Choosing operators to bound an ionization energy: 11 electrons in 7 orbitals of the radical cation of nitric acid with its H–O1–N–O3 dihedral at 60°

HNO₃⁺, the radical cation of nitric acid (SMILES O[N+](=O)[O-], with its heavy atoms numbered from the left), turned about its O1–N bond so that the dihedral H–O1–N–O3 is 60° (from 0°). Bond lengths in Å: O1–N 1.26. We keep 11 electrons in 7 localized ROHF/6-31G orbitals of the doublet, and freeze the other 20. Filled in the mean field: 1 = σ(O1–N), 2 = s(O4), 3 = sp(O1), 4 = p(O4), 5 = p(O1). Half filled: 6 = p′(O4). Empty: 7 = σ*(O1–N).

Let a_p and b_p remove an up and a down electron from orbital p, and E_pq = a_p†a_q + b_p†b_q. Then H = Σ h_pq E_pq + ½ Σ (pq|rs) (E_pq E_rs − δ_qr E_ps) is defined by these rounded integrals, with h_pq = h_qp and (pq|rs) = (qp|rs) = (rs|pq). Any others are set to zero. That can drop small repulsion integrals, apart from their mean field, which we add to h. With that and the rounding, this H is only a model of the active space. Energies are in millihartree.
h11 = −6288, h22 = −5754, h33 = −5653, h44 = −5364, h55 = −5413, h66 = −5450, h77 = −5083, h12 = 20, h13 = −318, h14 = −3, h15 = 60, h16 = −3, h17 = −305, h23 = 4, h25 = −1, h26 = 46, h27 = −24, h34 = 32, h35 = 20, h36 = −52, h37 = −202, h45 = 2, h56 = 19, h67 = 3
(11|11) = 845, (11|22) = 287, (11|33) = 569, (11|44) = 331, (11|55) = 604, (11|66) = 325, (11|77) = 774, (22|22) = 883, (22|33) = 218, (22|44) = 727, (22|55) = 227, (22|66) = 767, (22|77) = 286, (33|33) = 895, (33|44) = 241, (33|55) = 713, (33|66) = 245, (33|77) = 616, (44|44) = 737, (44|55) = 251, (44|66) = 696, (44|77) = 326, (55|55) = 763, (55|66) = 256, (55|77) = 627, (66|66) = 810, (66|77) = 323, (77|77) = 769
(13|13) = 34, (15|15) = 41, (17|17) = 205, (24|24) = 123, (26|26) = 136, (35|35) = 93, (37|37) = 52, (46|46) = 37, (57|57) = 32, (67|67) = 12
(11|13) = 31, (11|16) = 37, (11|17) = −17, (11|27) = 15, (11|37) = 68, (11|56) = −19, (11|67) = 29, (22|15) = −13, (22|16) = −36, (22|17) = −41, (22|25) = −10, (22|27) = −23, (22|34) = −14, (22|36) = 11, (22|37) = 15, (22|45) = −10, (22|56) = 26, (22|67) = −62, (33|13) = 30, (33|16) = 34, (33|17) = 157, (33|26) = −11, (33|27) = 13, (33|34) = −13, (33|35) = −10, (33|56) = −35, (33|67) = 39, (44|15) = −12, (44|16) = −31, (44|17) = −54, (44|27) = −12, (44|34) = −11, (44|36) = 10, (44|37) = 19, (44|56) = 23, (44|67) = −46, (55|13) = 27, (55|16) = 35, (55|17) = 151, (55|26) = −11, (55|27) = 13, (55|35) = −10, (55|37) = 13, (55|56) = −38, (55|67) = 38, (66|15) = −15, (66|16) = −39, (66|17) = −44, (66|27) = −13, (66|34) = −10, (66|36) = 11, (66|37) = 18, (66|56) = 28, (66|67) = −59, (77|13) = 22, (77|16) = 35, (77|17) = 22, (77|27) = 14, (77|37) = 48, (77|56) = −22, (77|67) = 32
(13|17) = 24, (13|37) = 32, (15|35) = 31, (15|57) = 29, (16|17) = 16, (17|37) = −11, (17|56) = −16, (17|67) = 20, (26|27) = −18, (35|57) = 21

Let E₁ be the lowest energy of this finite-basis H for 11 electrons with total spin 1/2 (sector 1), and E₂ that for 10 electrons with total spin 0 (sector 2), in the same orbitals. To bound E₂ − E₁ we need both energies from both sides. ⟨H⟩ is linear in the moments γ_pq = ⟨E_pq⟩ and Γ(pq|rs) = ⟨E_pq E_rs⟩ − δ_qr γ_ps, the spin-free one- and two-electron reduced density matrices (RDMs). As H is real, we can take the state to be real, with γ_pq = γ_qp and Γ(pq|rs) = Γ(rs|pq) = Γ(qp|sr). Minimizing ⟨H⟩ over all values of the moments that meet a chosen set of necessary conditions is a semidefinite program, and gives a lower bound (the variational 2-RDM method, or bootstrap).

Our operators are the excitations E_pq, the triplet excitations M_pq = √6 b_p†a_q, the singlet pairs S_pq = b_q a_p + b_p a_q, the triplet pairs T_pq = √6 a_q a_p, the hole pairs S† and T†, and c_p = √2 a_p and c†. The square roots only clear fractions. Averaging a state over all directions of its spin leaves γ and Γ unchanged, so we always do so, for trial states too. Then γ and Γ determine the averages of our operators' products. Normal ordering gives
⟨E_pq†E_rs⟩ = δ_pr γ_qs + Γ(qp|rs)
⟨M_pq†M_rs⟩ = 3δ_pr γ_qs − Γ(qp|rs) − 2Γ(qs|rp)
⟨S_pq†S_rs⟩ = Γ(pr|qs) + Γ(ps|qr)
⟨T_pq†T_rs⟩ = Γ(pr|qs) − Γ(ps|qr)
⟨c_p†c_q⟩ = γ_pq
For holes, replace γ_pq by 2δ_pq − γ_pq, and add 2δ_pq w_rs + 2δ_rs w_pq − δ_ps w_rq − δ_rq w_ps to each Γ(pq|rs), where w = δ − γ.

The N-representability conditions that we impose are:
- Sum rules, two for the number of electrons and one for the total spin: in sector 1, Σ γ_pp = 11, Σ_r Γ(pq|rr) = 10γ_pq and Σ Γ(pq|qp) = −40, and in sector 2, Σ γ_pp = 10, Σ_r Γ(pq|rr) = 9γ_pq and Σ_r Γ(pr|rq) = −3γ_pq.
- Box bounds: 0 ≤ γ_pp ≤ 2, 0 ≤ Γ(pp|qq) ≤ 4, and any other γ is within ±1 and Γ within ±2.
- ⟨A†A⟩ ≥ 0 for each single operator A above.
- The square O†O has ⟨O†O⟩ ≥ 0 for every real combination O of the operators in a chosen basis, so that their moment matrix ⟨A†B⟩ is positive semidefinite. It has a block for each type of operator, and the constant 1 counts as type E. Complete blocks give the P (S, T), Q (S†, T†) and G (E, M) conditions.

This H is small enough to diagonalize, so we do that first. To make a trial state for each sector, we take the main kets of its exact lowest state, and optimize and round their amplitudes. Each trial state, which we don't normalize, gives an upper bound. In its kets, pq creates the singlet pair a_p†b_q† + a_q†b_p†, pp creates a_p†b_p†, and a lone p creates a_p†.
ψ₁ = 500|11 22 33 44 55 6⟩ − 41|22 33 44 55 77 6⟩ − 13|11 22 44 55 77 6⟩ − 10|11 22 33 44 77 6⟩ − 8|13 22 44 55 77 6⟩ + 6|22 33 44 55 77 1⟩ − 5|11 22 33 44 66 5⟩ − 5|11 33 44 55 66 7⟩ + 5|22 33 44 55 66 7⟩ − 4|17 22 33 44 66 5⟩ + |13 22 44 55 66 7⟩ + |17 22 33 44 55 6⟩
Its energy is U₁ ≈ −37796.034, and its correlation energy, counted from its first ket, is 20. The orbitals hold 1.99, 2.00, 2.00, 2.00, 2.00, 1.00 and 0.02 electrons, each rounded separately.

ψ₂ = 100|11 22 33 44 56⟩ + 49|11 22 33 44 55⟩ − 14|11 22 33 46 55⟩ + 9|11 22 36 44 55⟩ + 8|17 22 33 44 56⟩ − 8|22 33 44 56 77⟩ − 7|11 22 33 44 66⟩ − 6|16 22 33 44 55⟩ + 5|11 22 33 44 57⟩ − 5|11 22 33 55 66⟩ − 5|11 33 44 55 66⟩ − 4|15 22 33 44 66⟩ − 4|22 33 44 55 77⟩ − 3|15 22 33 44 67⟩ + 2|11 22 36 44 57⟩ − 2|11 22 44 56 77⟩ + 2|11 25 33 44 66⟩ − 2|11 26 33 44 55⟩ + 2|11 27 33 44 56⟩ − 2|11 33 44 57 66⟩ + |11 22 35 44 66⟩ + |11 22 35 44 67⟩ − |11 22 44 55 77⟩ − |13 22 44 56 77⟩ + |17 22 33 44 55⟩ + |17 22 36 44 55⟩ + |22 33 44 57 66⟩ + |22 33 46 55 77⟩
Its energy is U₂ ≈ −36906.925. The orbitals hold 1.97, 2.00, 1.99, 1.98, 1.13, 0.90 and 0.03 electrons. We also solve each sector with complete blocks beforehand, and use those bounds and the exact energies to decide when to stop.

Each sector's gap is its U minus its lower bound, a gain is a rise of that bound, and the window on E₂ − E₁ is the sum of the two gaps. We use one basis for both sectors. We start from 21 operators, and add 40 by a quick search in sector 1 that, after each solve, takes the candidate with the highest estimated gain per operator. That gives this basis:
Block E: 1, E11, E16, E17, E22, E26, E27, E33, E36, E37, E43, E44, E51, E52, E53, E54, E55, E56, E62, E66, E67, E71, E77
Block M: M11, M13, M16, M17, M24, M31, M37, M42, M46, M55, M64, M67, M71, M77
Block S: S11, S17, S66, S77
Block S†: S11†, S13†, S17†, S22†, S33†, S37†, S44†, S55†, S66†, S77†
Block T: T17
Block T†: T17†
Block c: c1, c7
Block c†: all but c6†
The bounds are then −37808.22 and −37099.0.

At each step we look for single operators or groups of up to three that would rule out either sector's minimizer, and shortlist them by cheap estimates that use the trial states. We try each candidate by solving both sectors again, and keep the one that narrows the window most per operator. Those that we show or work through are picked afterwards: the winner, the best for each sector alone, and a sample that favours the better ones. We give each with the lowest eigenvalue that its block would have at each sector's minimizer. It can gain only where that is negative. Choices are made before rounding, and ties or very near ties are broken arbitrarily. Gains, losses and computed bounds follow from the rounded gaps, so a very small gain or loss shows as zero. Moments, matrix entries, weights and other diagnostics are each rounded from unrounded values, so they can disagree in the last digits, or show as zero when small. Numbers are computed in floating point unless they are called proved. Proved bounds are rounded outwards, and their differences come from the printed numbers. By the minimizer we mean the optimal moments, taken near their analytic centre if they aren't unique.

The dual solution is a certificate: it writes ⟨H⟩ as the bound plus nonnegative terms, such as weighted squares. A term's slack is its value in ψ, so the slacks add up to the gap and show where the bound, or ψ, falls short. In a tight certificate, an operator's square can therefore have a large weight only if the operator nearly annihilates ψ. A certificate's split into squares isn't unique, so squares that we quote in different places can come from different splits.

Step 1. The gaps are 12.19 and 192.1. We try 29 candidates, and show 8.
Sector 1. Terms with most slack, taking at most one from each block: the square of E77 + 0.97 E11 + 0.97 E55 − 5.49 + … with weight 110 has 4.4; the square of M67 + 0.79 M77 + 0.67 M17 − 0.64 M37 + … with weight 20 has 1.6.
The minimizer in sector 2 has γ56 = −0.98 (0.35 in ψ₂; coefficient 38 in ⟨H⟩, counting every term with this moment) and Γ(56|66) = −1.23 (−0.06 in ψ₂; coefficient 56 in ⟨H⟩). For A = E65, B = E17 and C = E66,
⟨A†A⟩ = γ55 + Γ(56|65) = 1.50
⟨A†B⟩ = Γ(17|56) = 0.97, ⟨B†B⟩ = γ77 + Γ(17|71) = 0.04
⟨A†C⟩ = γ56 + Γ(56|66) = −2.21, ⟨B†C⟩ = Γ(17|66) = 0.11, ⟨C†C⟩ = γ66 + Γ(66|66) = 1.69
So O = A − 0.9B + 0.8C has ⟨O†O⟩ = −2.8, against 2.7 in ψ₂.
add | eigenvalue in sector 1 | in sector 2 | gain in sector 1 | in sector 2
E13 | −0.052 | −2.3 | 0.93 | 43.7
E65 | −0.062 | −1.7 | 3.89 | 67.0
S16 | −0.022 | −0.034 | 0.17 | 0.4
S55 | −0.0095 | −0.23 | 0.07 | 1.9
S45† | −0.037 | −1.1 | 0.12 | 4.5
T15†, T35† | −0.074 | −2.9 | 0.60 | 40.4
T25†, T26† | −0.12 | −0.43 | 0.06 | 3.2
T67† | −0.012 | −0.093 | 0.07 | 0.7
We keep E65, which moves an electron from p(O1) to p′(O4).

Step 2. The gaps are 8.30 and 125.1. We try 32 candidates, and show 11.
Sector 1. Slack in each block or other part of the certificate, leaving out any that rounds to zero: single operators 0.1, E 4.3, M 2.0, S† 1.6, c† 0.3.
Sector 1. The off-diagonal moments that lower the minimizer's energy most, relative to ψ₁, are Γ(16|22) = 0.11 (0.00 in ψ₁; coefficient −72 in ⟨H⟩), Γ(33|67) = −0.10 (0.00 in ψ₁; coefficient 78 in ⟨H⟩), Γ(55|67) = −0.10 (0.00 in ψ₁; coefficient 76 in ⟨H⟩) and Γ(16|44) = 0.11 (0.00 in ψ₁; coefficient −62 in ⟨H⟩).
Sector 2. Slack by part: single operators 2, E 87, M 20, S† 8, c† 8.
Sector 2. Terms with most slack: the square of E55 + 0.9 E33 + 0.77 E77 − 5.1 + … with weight 42 has 44; the square of M31 + 0.85 M17 + 0.83 M13 + 0.69 M37 + … with weight 42 has 15.
Sector 2. Off the diagonal, the energy is lowered most by Γ(13|55) = −1.75 (0.01 in ψ₂; coefficient 54 in ⟨H⟩), Γ(22|56) = 0.11 (0.71 in ψ₂; coefficient 52 in ⟨H⟩) and Γ(26|62) = −1.08 (−0.90 in ψ₂; coefficient 136 in ⟨H⟩).
The minimizer in sector 2 has Γ(26|27) = 0.16 (0.02 in ψ₂; coefficient −36 in ⟨H⟩) and γ66 = 1.12 (0.90 in ψ₂). For A = S22†, B = S66† and C = S67†,
⟨A†A⟩ = 4 − 4γ22 + 2Γ(22|22) = 0.07
⟨A†B⟩ = 2Γ(26|26) = −0.19, ⟨B†B⟩ = 4 − 4γ66 + 2Γ(66|66) = 0.47
⟨A†C⟩ = 2Γ(26|27) = 0.33, ⟨B†C⟩ = −2γ67 + 2Γ(66|67) = 0.12, ⟨C†C⟩ = 2 − γ66 − γ77 + Γ(66|77) + Γ(67|76) = 0.90
So O = A + 0.4B − 0.4C has ⟨O†O⟩ = −0.17, against 0.21 in ψ₂.
add | eigenvalue 1 | eigenvalue 2 | gain 1 | gain 2
E13 | −0.038 | −2.0 | 0.52 | 35.2
E13, E31, E42 | −0.055 | −3.2 | 0.80 | 37.7
E25 | −0.11 | −0.74 | 0.23 | 8.5
E31 | −0.055 | −2.0 | 0.29 | 34.4
M22, M56 | −0.29 | −1.3 | 0.51 | 7.2
M36 | −0.10 | −1.3 | 0.23 | 0.6
S33 | −0.0070 | −0.0032 | 0.07 | 0.1
S35† | −0.028 | −0.80 | 0.03 | 2.7
S67† | −0.057 | −0.16 | 1.80 | 3.0
T15†, T35† | −0.024 | −2.6 | 0.18 | 31.9
T67† | −0.011 | −0.080 | 0.05 | 0.7
We keep E13, which moves an electron from sp(O1) to σ(O1–N). Since E13 puts an electron into the nearly full σ(O1–N), it nearly annihilates ψ₂, and its square averages to only 0.034 there. The new certificate in sector 2 has E13 in the square of E17 − 0.86 E37 + 0.54 E13 + 0.32 E55 − 0.91 + …, with weight 66, and its cross terms with E13 supply 23 of the coefficient 54 of Γ(13|55) in ⟨H⟩.

Step 3. The gaps are 7.78 and 89.9. We try 31 candidates, and show 7.
Sector 2. Slack by part: single operators 3, E 56, M 14, S† 7, c† 10.
The minimizer in sector 2 has γ55 = 1.28 (1.13 in ψ₂) and γ56 = 0.10 (0.35 in ψ₂; coefficient 38 in ⟨H⟩). For A = S55†, B = S56† and C = S66†,
⟨A†A⟩ = 4 − 4γ55 + 2Γ(55|55) = 0.02
⟨A†B⟩ = −2γ56 + 2Γ(55|56) = 0.63, ⟨B†B⟩ = 2 − γ55 − γ66 + Γ(55|66) + Γ(56|65) = 1.03
⟨A†C⟩ = 2Γ(56|56) = 0.04, ⟨B†C⟩ = −2γ56 + 2Γ(56|66) = −0.77, ⟨C†C⟩ = 4 − 4γ66 + 2Γ(66|66) = 0.71
So O = A − 0.7B − 0.5C has ⟨O†O⟩ = −0.76, against 0.27 in ψ₂.
add | eigenvalue 1 | eigenvalue 2 | gain 1 | gain 2
E24 | −0.016 | −1.6 | 0.00 | 2.0
E25 | −0.11 | −0.69 | 0.20 | 8.0
M22, M56 | −0.27 | −1.5 | 0.46 | 8.7
S16† | −0.064 | −1.7 | 0.70 | 2.4
S56† | −0.018 | −0.52 | 0.17 | 6.4
S67† | −0.062 | −0.18 | 1.87 | 3.2
T67† | −0.011 | −0.073 | 0.05 | 0.6
We keep E25, which moves an electron from p(O1) to s(O4). Since E25 puts an electron into the nearly full s(O4), it nearly annihilates ψ₂, and its square averages to only 0.0038 there. The new certificate in sector 2 has E25 in the square of E25 + 0.96 E55 + 0.95 E33 − 6.24 + …, with weight 21.

Step 4. The gaps are 7.58 and 81.9. We try 30 candidates, and show 8.
The minimizer in sector 2 has Γ(44|45) = 0.75 (0.12 in ψ₂; coefficient 0 in ⟨H⟩), γ45 = 0.45 (0.12 in ψ₂; coefficient 4 in ⟨H⟩), Γ(44|44) = 1.45 (1.96 in ψ₂), γ44 = 1.71, γ55 = 1.30, Γ(44|55) = 2.24, Γ(45|54) = −0.79, Γ(45|55) = 0.08 and Γ(55|55) = 0.61. For O = E45 − 0.8 E44 + 0.7 E55,
⟨O†O⟩ = [γ55 + Γ(45|54)] + 0.64[γ44 + Γ(44|44)] + 0.49[γ55 + Γ(55|55)] − 1.6[γ45 + Γ(44|45)] + 1.4Γ(45|55) − 1.12Γ(44|55) = 0.51 + 2.02 + 0.94 − 1.92 + 0.11 − 2.51 = −0.85, against 0.53 in ψ₂.
add | eigenvalue 1 | eigenvalue 2 | gain 1 | gain 2
E35 | −0.034 | −0.66 | 0.14 | 8.0
E45 | −0.047 | −0.67 | 0.08 | 6.6
M33 | −0.10 | −0.045 | 0.00 | 1.1
M36 | −0.064 | −0.62 | 0.02 | 1.0
S35† | −0.027 | −1.1 | 0.09 | 6.3
S67† | −0.059 | −0.15 | 1.78 | 3.0
T16† | −0.0041 | 0.021 | 0.04 | 0.0
T67† | −0.011 | −0.048 | 0.05 | 0.3
We keep E35, which moves an electron from p(O1) to sp(O1).

Step 5. The gaps are 7.44 and 73.9. We try 32 candidates, and show 7.
The minimizer in sector 2 has γ57 = −0.79 (0.03 in ψ₂; coefficient 0 in ⟨H⟩), γ55 = 1.30, γ77 = 0.09, Γ(15|51) = −1.26, Γ(15|71) = 0.06 and Γ(17|71) = −0.04. For O = E15 + E17,
⟨O†O⟩ = [γ55 + Γ(15|51)] + [γ77 + Γ(17|71)] + 2[γ57 + Γ(15|71)] = 0.04 + 0.05 − 1.46 = −1.37, against 0.09 in ψ₂.
add | eigenvalue 1 | eigenvalue 2 | gain 1 | gain 2
E15 | −0.042 | −1.0 | 0.16 | 5.9
E45 | −0.043 | −0.61 | 0.09 | 5.0
E57 | −0.016 | −1.1 | 0.16 | 0.6
M44 | −0.14 | −0.40 | 0.11 | 0.8
M57 | −0.062 | −1.9 | 0.00 | 0.0
S33 | −0.0074 | −0.0087 | 0.07 | 0.1
S67† | −0.056 | −0.14 | 1.74 | 2.8
We keep E15, which moves an electron from p(O1) to σ(O1–N). The new certificate in sector 2 has E15 in the square of E15 + 0.63 E35 + 0.09 E55 − 0.41 + …, with weight 42, and its cross terms with E15 supply 52 of the coefficient 62 of Γ(15|53) in ⟨H⟩.

Step 6. The gaps are 7.28 and 68.0. We try 31 candidates, and show 6.
The minimizer in sector 1 has Γ(26|27) = 0.09 (0.01 in ψ₁; coefficient −36 in ⟨H⟩). For A = S22† and B = S67†,
⟨A†A⟩ = 4 − 4γ22 + 2Γ(22|22) = 0
⟨A†B⟩ = 2Γ(26|27) = 0.17, ⟨B†B⟩ = 2 − γ66 − γ77 + Γ(66|77) + Γ(67|76) = 0.98
So O = A − 0.2B has ⟨O†O⟩ = −0.029, against 0.032 in ψ₁.
add | eigenvalue 1 | eigenvalue 2 | gain 1 | gain 2
E34 | −0.030 | −0.60 | 0.23 | 4.8
M56 | −0.069 | −1.0 | 0.19 | 2.9
S45† | −0.014 | −0.73 | 0.03 | 1.2
S67† | −0.046 | −0.16 | 1.65 | 3.4
T25†, T45† | −0.011 | −0.47 | 0.00 | 0.0
T37†, T67† | −0.0045 | −0.13 | 0.13 | 2.4
We keep S67†, which puts a singlet pair into p′(O4) and σ*(O1–N). The new certificate in sector 2 has S67† in the square of S17† − 0.96 S22† + 0.52 S37† + 0.17 S67† + …, with weight 39, and its cross terms with S67† supply −25 of the coefficient −36 of Γ(26|27) in ⟨H⟩.

Step 7. The gaps are 5.63 and 64.6. We try 30 candidates, and show 8.
The minimizer in sector 2 has Γ(33|34) = 0.32 (0.01 in ψ₂; coefficient −26 in ⟨H⟩), Γ(33|44) = 3.40 (3.95 in ψ₂), γ33 = 1.94, γ34 = 0.11, γ44 = 1.73, Γ(33|33) = 1.90 and Γ(34|43) = −1.62. For O = S33† − 0.9 S34†,
⟨O†O⟩ = [4 − 4γ33 + 2Γ(33|33)] + 0.81[2 − γ33 − γ44 + Γ(33|44) + Γ(34|43)] − 1.8[2Γ(33|34) − 2γ34] = 0.04 + 0.09 − 0.76 = −0.63, against 0.002 in ψ₂.
add | eigenvalue 1 | eigenvalue 2 | gain 1 | gain 2
E34 | −0.030 | −0.65 | 0.24 | 5.2
E76 | −0.0089 | −0.045 | 1.01 | 0.7
S13, S37 | −0.0092 | −0.054 | 0.12 | 1.3
S37 | −0.0024 | −0.030 | 0.03 | 0.5
S34† | −0.042 | −0.44 | 0.31 | 3.7
S34†, S35† | −0.042 | −0.69 | 0.44 | 5.1
S45† | −0.014 | −0.79 | 0.02 | 1.4
T16†, T37† | −0.0024 | −0.038 | 0.03 | 0.7
We keep E34, which moves an electron from p(O4) to sp(O1).

Step 8. The gaps are 5.39 and 59.4. We try 29 candidates, and show 6.
Sector 2. Terms with most slack: the square of E77 + 0.96 E11 + 0.91 E33 − 5.29 + … with weight 426 has 21; the square of M17 + 0.68 M11 + 0.67 M37 + 0.24 M31 + … with weight 99 has 4.4.
Sector 2. Off the diagonal, the energy is lowered most by Γ(17|33) = 0.21 (0.30 in ψ₂; coefficient 314 in ⟨H⟩), Γ(22|56) = 0.38 (0.71 in ψ₂; coefficient 52 in ⟨H⟩) and Γ(44|56) = 0.39 (0.71 in ψ₂; coefficient 46 in ⟨H⟩).
The minimizer in sector 2 has Γ(26|54) = 0.36 (0.00 in ψ₂; coefficient 0 in ⟨H⟩) and Γ(44|45) = 0.59 (0.12 in ψ₂; coefficient 0 in ⟨H⟩). For A = E26, B = E45 and C = E44,
⟨A†A⟩ = γ66 + Γ(26|62) = 0.02
⟨A†B⟩ = Γ(26|54) = 0.36, ⟨B†B⟩ = γ55 + Γ(45|54) = 0.21
⟨A†C⟩ = Γ(26|44) = −0.19, ⟨B†C⟩ = γ45 + Γ(44|45) = 0.91, ⟨C†C⟩ = γ44 + Γ(44|44) = 3.59
So O = A − B + 0.3C has ⟨O†O⟩ = −0.83, against 0.21 in ψ₂.
add | eigenvalue 1 | eigenvalue 2 | gain 1 | gain 2
E45 | −0.030 | −0.59 | 0.08 | 4.5
E73 | −0.0071 | −0.024 | 1.01 | 2.1
M32, M35 | −0.073 | −0.046 | 0.03 | 0.0
M41 | −0.054 | −0.064 | 0.00 | 0.0
S16† | −0.022 | −0.39 | 0.94 | 1.7
T37† | −0.0014 | −0.029 | 0.02 | 0.7
We keep E45, which moves an electron from p(O1) to p(O4).

Step 9. The gaps are 5.31 and 54.9. We try 30 candidates, and show 9.
The minimizer in sector 2 has Γ(56|76) = −0.29 (0.00 in ψ₂; coefficient 0 in ⟨H⟩), γ66 = 0.83, γ77 = 0.08, Γ(55|66) = 0.98, Γ(56|65) = 0.51, Γ(66|77) = 0.09 and Γ(67|76) = 0.02. For O = M56 − M67,
⟨O†O⟩ = [3γ66 − 2Γ(55|66) − Γ(56|65)] + [3γ77 − 2Γ(66|77) − Γ(67|76)] + 6Γ(56|76) = 0.02 + 0.04 − 1.74 = −1.68, against 0.05 in ψ₂.
add | eigenvalue 1 | eigenvalue 2 | gain 1 | gain 2
E46 | −0.032 | −1.3 | 0.00 | 0.2
E64 | −0.00072 | −1.0 | 0.00 | 0.0
E73 | −0.0072 | −0.026 | 0.99 | 2.0
E76 | −0.0084 | −0.042 | 0.96 | 0.6
M47 | −0.10 | −1.8 | 0.00 | 0.3
M56 | −0.026 | −1.1 | 0.08 | 4.7
S16† | −0.021 | −0.35 | 0.94 | 1.5
T15†, T36† | −0.037 | −0.076 | 0.03 | 0.0
c6† | −0.00037 | −0.26 | 0.02 | 1.4
We keep M56, which moves an electron from p′(O4) to p(O1) and flips its spin.

Step 10. The gaps are 5.23 and 50.2. We try 28 candidates, and show 6.
Sector 2. Slack by part: single operators 3, E 31, M 9, S† 6, c† 1.
The minimizer in sector 2 has γ55 = 1.27 (1.13 in ψ₂) and Γ(33|44) = 3.60 (3.95 in ψ₂). For A = T34† and B = T45†,
⟨A†A⟩ = 6 − 3γ33 − 3γ44 + Γ(33|44) − Γ(34|43) = 0
⟨A†B⟩ = 3γ35 + Γ(34|45) − Γ(35|44) = 0.07, ⟨B†B⟩ = 6 − 3γ44 − 3γ55 + Γ(44|55) − Γ(45|54) = 0
So O = A − B has ⟨O†O⟩ = −0.14, against 0 in ψ₂.
add | eigenvalue 1 | eigenvalue 2 | gain 1 | gain 2
E73 | −0.0068 | −0.034 | 0.99 | 2.4
E76 | −0.0083 | −0.040 | 0.93 | 1.2
S13 | −0.0074 | −0.018 | 0.07 | 0.2
S16† | −0.019 | −0.32 | 0.91 | 1.3
T34†, T45† | −0.00073 | −0.072 | 0.00 | 0.2
T45†, T56† | −0.0022 | −1.6 | 0.00 | 0.3
We keep E73, which moves an electron from sp(O1) to σ*(O1–N).

Step 11. The gaps are 4.24 and 47.8. We try 31 candidates, and show 6.
The minimizer in sector 1 has γ77 = 0.023 (0.017 in ψ₁). For A = T17† and B = T67†,
⟨A†A⟩ = 6 − 3γ11 − 3γ77 + Γ(11|77) − Γ(17|71) = 0
⟨A†B⟩ = −3γ16 + Γ(16|77) − Γ(17|76) = −0.039, ⟨B†B⟩ = 6 − 3γ66 − 3γ77 + Γ(66|77) − Γ(67|76) = 2.95
So O = A + 0.01B has ⟨O†O⟩ = −0.00049, against 0.00061 in ψ₁.
add | eigenvalue 1 | eigenvalue 2 | gain 1 | gain 2
E47 | −0.0062 | −0.57 | 0.00 | 0.0
E76 | −0.011 | −0.037 | 1.05 | 1.1
M47 | −0.021 | −1.8 | 0.00 | 0.0
M76 | −0.032 | −0.14 | 0.84 | 1.3
T16†, T56† | −0.0033 | −0.12 | 0.00 | 0.3
T67† | −0.00052 | −0.000019 | 0.00 | 0.0
We keep E76, which moves an electron from p′(O4) to σ*(O1–N).

Step 12. The gaps are 3.19 and 46.7. We try 31 candidates, and show 5.
The minimizer in sector 1 has γ77 = 0.0202 (0.0171 in ψ₁) and γ16 = 0.025 (−0.001 in ψ₁; coefficient −6 in ⟨H⟩). For A = T17† and B = T67†,
⟨A†A⟩ = 6 − 3γ11 − 3γ77 + Γ(11|77) − Γ(17|71) = 0
⟨A†B⟩ = −3γ16 + Γ(16|77) − Γ(17|76) = −0.083, ⟨B†B⟩ = 6 − 3γ66 − 3γ77 + Γ(66|77) − Γ(67|76) = 2.95
So O = A + 0.03B has ⟨O†O⟩ = −0.0023, against 0.0030 in ψ₁.
add | eigenvalue 1 | eigenvalue 2 | gain 1 | gain 2
M65 | −0.0021 | −0.31 | 0.03 | 2.1
S16† | −0.015 | −0.29 | 0.26 | 1.0
T13† | −0.0011 | 0.0011 | 0.03 | 0.0
T34†, T45† | −0.00067 | −0.076 | 0.00 | 0.4
T67† | −0.0023 | −0.0029 | 0.04 | 0.0
We keep M65, which moves an electron from p(O1) to p′(O4) and flips its spin. To see why M65 and M55 go together, note that M65|11 22 33 44 55⟩ = −M55|11 22 33 44 56⟩. These kets have amplitudes 49 and 100 in ψ₂, so they cancel in M65 + 0.49 M55. Its square averages to 0.11 in ψ₂, against 0.70 for M65 alone. The new certificate in sector 2 has M65 in the square of M56 + 0.52 M55 + 0.5 M65 − 0.43 M13 + …, with weight 7.1.

Step 13. The gaps are 3.16 and 44.6. We try 29 candidates, and show 8.
The minimizer in sector 2 has Γ(46|55) = −0.74 (−0.10 in ψ₂; coefficient 0 in ⟨H⟩) and γ46 = 0.52 (−0.05 in ψ₂; coefficient 0 in ⟨H⟩). For A = S45† and B = S56†,
⟨A†A⟩ = 2 − γ44 − γ55 + Γ(44|55) + Γ(45|54) = 0.24
⟨A†B⟩ = −γ46 + Γ(45|56) + Γ(46|55) = −1.26, ⟨B†B⟩ = 2 − γ55 − γ66 + Γ(55|66) + Γ(56|65) = 1.30
So O = A + 0.7B has ⟨O†O⟩ = −0.89, against 0.85 in ψ₂.
add | eigenvalue 1 | eigenvalue 2 | gain 1 | gain 2
E63 | −0.0047 | −0.23 | 0.13 | 0.8
M22, M36, M44 | −0.12 | −0.65 | 0.23 | 2.8
M44 | −0.067 | −0.60 | 0.09 | 0.6
M73 | −0.012 | −0.025 | 0.52 | 0.6
S36 | −0.0019 | −0.013 | 0.02 | 0.1
S45†, S56† | −0.013 | −0.70 | 0.15 | 2.3
T13† | −0.0011 | 0.0043 | 0.03 | 0.0
T45†, T56† | −0.0065 | −2.3 | 0.00 | 0.3
We keep S45† and S56†. The new certificate in sector 2 has S56† in the square of S55† − 0.32 S22† − 0.18 S66† − 0.17 S56† + …, with weight 39, and its cross terms with S56† supply 22 of the coefficient 38 of γ56 in ⟨H⟩.

Step 14. The gaps are 3.01 and 42.3. We try 31 candidates, and show 7.
Sector 1. Slack by part: single operators 0.09, E 1.64, M 0.55, S 0.06, S† 0.57, c† 0.10.
The minimizer in sector 2 has Γ(46|77) = 0.90 (0.00 in ψ₂; coefficient 0 in ⟨H⟩), Γ(47|76) = −0.43 (0.00 in ψ₂; coefficient 0 in ⟨H⟩), Γ(44|77) = 0.12, Γ(47|74) = −0.05, Γ(66|77) = 0.10 and Γ(67|76) = −0.03. For O = T47 − T67,
⟨O†O⟩ = [Γ(44|77) − Γ(47|74)] + [Γ(66|77) − Γ(67|76)] − 2[Γ(46|77) − Γ(47|76)] = 0.17 + 0.13 − 2.66 = −2.36, against 0.14 in ψ₂.
add | eigenvalue 1 | eigenvalue 2 | gain 1 | gain 2
E46 | −0.061 | −1.0 | 0.00 | 0.7
E57 | −0.020 | −0.54 | 0.12 | 2.7
E63 | −0.0048 | −0.24 | 0.13 | 1.1
M44 | −0.072 | −0.62 | 0.10 | 0.2
M73 | −0.012 | −0.031 | 0.53 | 0.6
S33 | −0.0056 | −0.0083 | 0.09 | 0.1
T47, T67 | −0.019 | −1.2 | 0.00 | 0.0
We keep E57, which moves an electron from σ*(O1–N) to p(O1).

Step 15. The gaps are 2.892 and 39.6. We try 31 candidates, and show 7.
The minimizer in sector 2 has Γ(46|77) = 0.97 (0.00 in ψ₂; coefficient 0 in ⟨H⟩), γ77 = 0.07, Γ(44|77) = 0.13, Γ(47|74) = −0.06, Γ(47|76) = −0.47, Γ(66|77) = 0.11 and Γ(67|76) = −0.02. For O = M47 + M67,
⟨O†O⟩ = [3γ77 − 2Γ(44|77) − Γ(47|74)] + [3γ77 − 2Γ(66|77) − Γ(67|76)] − 2[2Γ(46|77) + Γ(47|76)] = 0.01 + 0.01 − 2.94 = −2.92, against 0.05 in ψ₂.
add | eigenvalue 1 | eigenvalue 2 | gain 1 | gain 2
E61 | −0.0038 | −0.025 | 0.148 | 0.9
E63 | −0.0052 | −0.26 | 0.120 | 1.0
E64 | −0.0019 | −0.81 | 0.000 | 0.0
E75 | −0.0029 | −0.038 | 0.157 | 1.8
M45 | −0.0056 | −1.0 | 0.002 | 0.6
M47 | −0.064 | −1.5 | 0.000 | 0.1
M73 | −0.012 | −0.028 | 0.457 | 0.5
We keep E75, which moves an electron from p(O1) to σ*(O1–N).

Step 16. The gaps are 2.735 and 37.8. We try 32 candidates, and show 11.
Sector 1. Terms with most slack: the square of E77 + 0.95 E11 + 0.64 E33 − 4.09 + … with weight 260 has 0.7; the square of M11 + 0.72 M17 + 0.57 M77 + 0.35 M67 + … with weight 53 has 0.28.
Sector 2. Terms with most slack: the square of E77 + E11 + 0.77 E33 − 4.67 + … with weight 400 has 12.
The minimizer in sector 2 has Γ(34|63) = −0.48 (0.05 in ψ₂; coefficient 0 in ⟨H⟩), γ33 = 1.96, Γ(34|43) = −1.77, Γ(34|53) = −0.27, Γ(35|53) = −1.23, Γ(35|63) = −0.31 and Γ(36|63) = −0.86. For O = E43 + 0.5 E53 + 0.5 E63,
⟨O†O⟩ = [γ33 + Γ(34|43)] + 0.25[γ33 + Γ(35|53)] + 0.25[γ33 + Γ(36|63)] + Γ(34|53) + Γ(34|63) + 0.5Γ(35|63) = 0.19 + 0.18 + 0.28 − 0.27 − 0.48 − 0.16 = −0.26, against 0.27 in ψ₂.
add | eigenvalue 1 | eigenvalue 2 | gain 1 | gain 2
E61 | −0.0039 | −0.024 | 0.181 | 1.1
E63 | −0.0055 | −0.25 | 0.139 | 1.1
M44 | −0.075 | −0.60 | 0.092 | 0.2
M47 | −0.058 | −1.5 | 0.000 | 0.1
M66 | −0.0057 | −0.74 | 0.017 | 1.1
M73 | −0.012 | −0.029 | 0.421 | 0.5
S33 | −0.0054 | −0.011 | 0.073 | 0.2
S36 | −0.0022 | −0.010 | 0.015 | 0.1
S46† | −0.052 | −0.86 | 0.017 | 1.1
T47, T67 | −0.018 | −1.2 | 0.000 | 0.0
T13† | −0.00083 | 0.012 | 0.016 | 0.0
We keep E61, which moves an electron from σ(O1–N) to p′(O4).

Step 17. The gaps are 2.554 and 36.7. We try 31 candidates, and show 7.
The minimizer in sector 2 has γ46 = 0.40 (−0.05 in ψ₂; coefficient 0 in ⟨H⟩), γ45 = 0.25 (0.12 in ψ₂; coefficient 4 in ⟨H⟩), γ44 = 1.85, γ55 = 1.29, γ56 = 0.33 and γ66 = 0.90. For O = c4† + 0.5 c5† + 0.4 c6†,
⟨O†O⟩ = [2 − γ44] + 0.25[2 − γ55] + 0.16[2 − γ66] − γ45 − 0.8γ46 − 0.4γ56 = 0.150 + 0.178 + 0.176 − 0.250 − 0.320 − 0.132 = −0.198, against 0.19 in ψ₂.
add | eigenvalue 1 | eigenvalue 2 | gain 1 | gain 2
M73 | −0.012 | −0.031 | 0.451 | 0.4
S35† | −0.039 | −0.14 | 0.096 | 1.1
T15†, T35† | −0.0022 | −0.023 | 0.042 | 0.8
T16†, T56† | −0.0020 | −0.13 | 0.015 | 0.6
T37† | −0.0039 | −0.013 | 0.310 | 0.5
T45†, T56† | −0.0020 | −1.0 | 0.012 | 0.7
c6† | −0.00013 | −0.16 | 0.007 | 0.7
We keep S35†, which puts a singlet pair into sp(O1) and p(O1). The new certificate in sector 2 has S35† in the square of S35† + 0.06 S17† − 0.03 S33† − 0.03 S55† + …, with weight 224.

Step 18. The gaps are 2.458 and 35.6. We try 30 candidates, and show 10.
The minimizer in sector 2 has γ46 = 0.39 (−0.05 in ψ₂; coefficient 0 in ⟨H⟩). For A = S46†, B = S66† and C = S56†,
⟨A†A⟩ = 2 − γ44 − γ66 + Γ(44|66) + Γ(46|64) = 0
⟨A†B⟩ = −2γ46 + 2Γ(46|66) = −0.46, ⟨B†B⟩ = 4 − 4γ66 + 2Γ(66|66) = 0.75
⟨A†C⟩ = −γ45 + Γ(45|66) + Γ(46|65) = −0.58, ⟨B†C⟩ = −2γ56 + 2Γ(56|66) = −0.78, ⟨C†C⟩ = 2 − γ55 − γ66 + Γ(55|66) + Γ(56|65) = 1.37
So O = A + 0.7B + 0.5C has ⟨O†O⟩ = −1.1, against 0.01 in ψ₂.
add | eigenvalue 1 | eigenvalue 2 | gain 1 | gain 2
E63 | −0.0023 | −0.16 | 0.074 | 0.7
M22, M36, M44 | −0.091 | −0.63 | 0.168 | 1.7
M73 | −0.011 | −0.031 | 0.422 | 0.5
S13, S33, S55 | −0.012 | −0.033 | 0.531 | 0.5
S33, S55 | −0.0083 | −0.024 | 0.203 | 0.3
S46† | −0.043 | −0.81 | 0.027 | 1.2
T47, T67 | −0.010 | −0.93 | 0.000 | 0.0
T35†, T36† | −0.0029 | −0.077 | 0.044 | 1.1
T57† | −0.0013 | −0.014 | 0.002 | 0.2
c6† | −0.00014 | −0.16 | 0.007 | 0.6
We keep S46†, which puts a singlet pair into p(O4) and p′(O4). Note that S46†|11 22 33 46 55⟩ = S56†|11 22 33 44 56⟩. These kets have amplitudes −14 and 100 in ψ₂, so they cancel in S46† + 0.14 S56†. Its square averages to 0.00070 in ψ₂, against 0.033 for S46† alone. The new certificate in sector 2 has S46† in the square of S46† + 0.18 S56† + 0.13 S35† + 0.05 S55† + …, with weight 13.

Step 19. The gaps are 2.431 and 34.4. We try 30 candidates, and show 7.
The minimizer in sector 2 has Γ(46|66) = 0.47 (0.01 in ψ₂; coefficient 0 in ⟨H⟩). For A = M46, B = M66 and C = M55,
⟨A†A⟩ = 3γ66 − 2Γ(44|66) − Γ(46|64) = 0.41
⟨A†B⟩ = −3Γ(46|66) = −1.40, ⟨B†B⟩ = 3γ66 − 3Γ(66|66) = 2.23
⟨A†C⟩ = −2Γ(45|56) − Γ(46|55) = −0.33, ⟨B†C⟩ = −Γ(55|66) − 2Γ(56|65) = −1.95, ⟨C†C⟩ = 3γ55 − 3Γ(55|55) = 2.16
So O = A + 0.8B + 0.6C has ⟨O†O⟩ = −1.9, against 0.14 in ψ₂.
add | eigenvalue 1 | eigenvalue 2 | gain 1 | gain 2
E46 | −0.034 | −0.90 | 0.000 | 0.8
M45 | −0.00076 | −0.67 | 0.000 | 0.6
M61 | −0.0016 | −0.019 | 0.032 | 0.2
M66 | −0.00059 | −1.0 | 0.002 | 1.3
M73 | −0.011 | −0.028 | 0.426 | 0.5
S55 | −0.0030 | −0.013 | 0.033 | 0.1
T15†, T35† | −0.0017 | −0.022 | 0.036 | 0.9
We keep M66, which flips the spin in p′(O4). The sum M55 + M66 is √6 times the spin-lowering operator of p(O1) and p′(O4) together, whose spins largely cancel: its square averages to 0.10 in ψ₂, against 2.7 for M66 alone. The new certificate in sector 2 has M66 in the square of M11 + 0.52 M77 + 0.41 M16 + 0.33 M66 + 0.25 M55 + …, with weight 15.

With 20 operators added, the gaps are 2.429 and 33.1. We stop here to keep the program small. Complete blocks would leave 0.311 and 8.93. This is what each of the earlier choices is now worth:
operators | loss in sector 1 if removed | in sector 2
E65 | 2.09 | 11.1
E13 | 0.130 | 14.2
E25 | 0.077 | 6.2
E35 | 0.094 | 2.4
E15 | 0.109 | 5.7
S67† | 1.47 | 2.4
E34 | 0.193 | 5.4
E45 | 0.046 | 3.6
M56 | 0.052 | 5.0
E73 | 1.13 | 2.0
E76 | 1.22 | 1.3
M65 | 0.012 | 0.4
S45†, S56† | 0.107 | 3.6
E57 | 0.263 | 1.9
E75 | 0.164 | 1.2
E61 | 0.161 | 0.5
S35† | 0.102 | 1.6
S46† | 0.026 | 1.7

The sum-of-squares certificate for the conditions that we chose, rounded to rational numbers and verified in exact arithmetic, proves E₁ ≥ −37798.464. These are some of its main squares:
weight | operator | slack
537 | E17 + 0.34 E55 + 0.29 E33 − 1.82 + … | 0.21
362 | E77 + 0.97 E11 + 0.7 E33 − 4.64 + … | 0.41
249 | S11† + 0.42 S13† + 0.22 S33† + 0.09 S55† + … | 0.03
83 | M31 + 0.44 M13 − 0.35 M77 − 0.33 M17 + … | 0.09
The sum E11 + E77 counts the electrons in σ(O1–N) and σ*(O1–N) together, and that number fluctuates much less than its parts: its variance is 0.0051 in ψ₁, against 0.034 for E77 alone.

The sum-of-squares certificate for the conditions that we chose, rounded to rational numbers and verified in exact arithmetic, proves E₂ ≥ −36940.1. These are some of its main squares:
weight | operator | slack
526 | E11 + 0.96 E77 + 0.71 E33 − 4.6 + … | 9.9
359 | E17 + 0.25 E55 + 0.24 E33 − 0.76 + … | 2.3
145 | S17† + 0.66 S37† + 0.37 S11† + 0.24 S33† + … | 0.5
125 | M17 + 0.56 M11 + 0.31 M37 + 0.3 M77 + … | 1.8
The sum E11 + E77 counts the electrons in σ(O1–N) and σ*(O1–N) together, and that number fluctuates much less than its parts: its variance is 0.010 in ψ₂, against 0.045 for E11 alone.

With the trial states, we have proved −37798.5 ≤ E₁ ≤ −37796.0 and −36940.1 ≤ E₂ ≤ −36906.9, and so 855.9 ≤ E₂ − E₁ ≤ 891.6. In particular, sector 1 is the lower. This holds for this rounded H, and is not a bound for the real molecule. Our earlier diagonalization gave E₂ − E₁ ≈ 887.8.